Ground-state bootstrap of two coupled Kerr oscillators with two-photon driving

Bosonic modes a and b have, with no cut-off on the number of quanta,
  H = a†²a² + 2b†²b² − 4b†b − 2(b†² + b²) − 2(a†b†a + a†ab).
Bound its lowest eigenvalue E₀ on both sides.

Bounds, including derived ones, are rounded outwards (lower ones down, upper ones up). Widths and growth factors come from the printed numbers.

H conserves a†a. Means are taken in a ground state, averaged over all phase rotations that fix H and complex conjugation, so they are real. The equations of motion are
  [a, H] = 2a†a² − 2b†a − 2ab
  [b, H] = 4b†b² − 2a†a − 4b† − 4b
Stationarity, ⟨[O, H]⟩ = 0, gives
  O = b: 4⟨b†b²⟩ − 2⟨a†a⟩ − 8⟨b⟩ = 0
  O = b²: 8⟨b†b³⟩ − 4⟨a†ab⟩ − 4⟨b²⟩ − 8⟨b†b⟩ − 4 = 0
  O = a†ab: 4⟨a†b†ab²⟩ − 2⟨a†²a²⟩ − 8⟨a†ab⟩ − 2⟨a†a⟩ = 0
No operator lowers the ground energy, so ⟨O†[H, O]⟩ ≥ 0:
  O = a: −2⟨a†²a²⟩ + 4⟨a†ab⟩ ≥ 0
  O = a†: 2⟨a†²a²⟩ − 4⟨a†ab⟩ + 4⟨a†a⟩ − 4⟨b⟩ ≥ 0
  O = b: −4⟨b†²b²⟩ + 2⟨a†ab⟩ + 4⟨b²⟩ + 4⟨b†b⟩ ≥ 0
  O = b†: 4⟨b†²b²⟩ − 2⟨a†ab⟩ − 4⟨b²⟩ + 4⟨b†b⟩ − 4 ≥ 0
  O = a†b: 2⟨a†²b†a²b⟩ − 4⟨a†b†²ab²⟩ + 2⟨a†²a²b⟩ − 4⟨a†b†ab²⟩ + 4⟨a†ab²⟩ + 8⟨a†b†ab⟩ − 4⟨b†²b²⟩ + 4⟨a†ab⟩ − 4⟨b†b²⟩ + 4⟨b²⟩ + 4⟨b†b⟩ ≥ 0

For a short certificate, H equals −22.9 + Σ v†Gv, where the positive pivots of G's Gaussian elimination show that it is a sum of squares:
  v = (b², b†b, a†a, b, b†, 1), G = [0.04, 0, −0.05736, 0.0212, 0, 0.0731; 0, 1.96, −0.16371, 2.1148, −2.136, −5.829; −0.05736, −0.16371, 1, −1.154, −0.0428, −1.23646; 0.0212, 2.1148, −1.154, 3.309, −2.0731, −4.603; 0, −2.136, −0.0428, −2.0731, 2.389, 6.739; 0.0731, −5.829, −1.23646, −4.603, 6.739, 20.511], pivots ≈ 0.040, 2.0, 0.90, 0.024, 0.0071, 0.037
    v†Gv = a†²a² − 0.05736(a†b†²a + a†ab²) − 0.32742a†b†ab + 2b†²b² − 1.1968(a†b†a + a†ab) − 1.47292a†a − 2(b†² + b²) − 4b†b + 22.9
  v = (ab, b†a, a), G = [0.3155, 0.05736, −0.6773; 0.05736, 0.01192, −0.1259; −0.6773, −0.1259, 1.461], pivots ≈ 0.32, 0.0015, 0.0019
    v†Gv = 0.05736(a†b†²a + a†ab²) + 0.32742a†b†ab − 0.8032(a†b†a + a†ab) + 1.47292a†a
So E₀ ≥ −22.9.

By themselves, squares O†O with O above degree 2 add nothing, since their leading terms can't cancel. They count in the rows that impose both ⟨O†O⟩ ≥ 0 and ⟨O†[H, O]⟩ ≥ 0. The table has the least and greatest ⟨H⟩ that the constraints allow, for all O up to a degree, from exactly checked semidefinite duals. The width between them is relative to 4.75, the best upper bound's gain over the best coherent state, whose energy is about −18.

constraints | free moments | lower | upper | width | seconds
squares only | 13 | −22.796 | none | — | 0.05
both, degree 2 | 18 | −22.796 | −3.13 | 4.1 | 0.1
both, degree 3 | 31 | −22.763 | −8.42 | 3.0 | 0.3
both, degree 4 | 47 | −22.763 | −8.47 | 3.0 | 1
both, degree 5 | 66 | −22.763 | −8.47 | 3.0 | 3
both, degree 6 | 88 | −22.75186443 | −8.47 | 3.0 | 13
both, degree 7 | 113 | −22.75186443 | −8.47 | 3.0 | 42
both, degree 8 | 141 | −22.75186443 | −15.03 | 1.6 | 130

A trial state with 30 oscillator states a mode gives E₀ ≤ −22.75186442. With constraints left out at degree 6, each bound's distance from the opposite end of the best interval, [−22.75186443, −22.75186442], grows by the factor in brackets:

restriction | lower | upper
O above degree 2 only annihilates | −22.771 (×1.9×10⁶) | −8.34 (×1.0)
O above degree 2 has at most one creation operator | −22.75186443 (×1.0) | −8.47 (×1.0)
no O above degree 2 mixes modes | −22.763 (×1.1×10⁶) | −8.47 (×1.0)
⟨O†[H, O]⟩ ≥ 0 only to degree 5, stationarity kept | −22.75186443 (×1.0) | −8.47 (×1.0)
⟨O†O⟩ only to degree 5 | −22.75186443 (×1.0) | −8.47 (×1.0)

With ⟨H⟩ at most the trial state's energy, the constraints bound other means, beside uncertified values.

mean of | certified at degree 6 | an optimum with squares only
a†a | [3.99999, 4.00001] | 4.10
b†b | [3.29912, 3.29913] | 3.33
a†²a² | [11.99999, 12.00001] | 12.79
a†b†ab | [13.19651, 13.19652] | 13.65

The best coherent state, rounded to a = 1.9 and b = 1.7, gives E₀ ≤ −17.931. On the Fock states |4, 1⟩, |4, 2⟩, |4, 3⟩, |4, 4⟩, |4, 5⟩,
  H = [8, −8√2, −2√6, 0, 0; −8√2, 8, −8√3, −4√3, 0; −2√6, −8√3, 12, −16, −4√5; 0, −4√3, −16, 20, −8√5; 0, 0, −4√5, −8√5, 32],
and the vector (0.55, 0.92, 1, 0.76, 0.44) gives E₀ ≤ −19.6. The ratio ⟨a†²a²⟩/⟨a†a⟩² is in [0.7499, 0.7501], so the number distribution is narrower than Poisson's.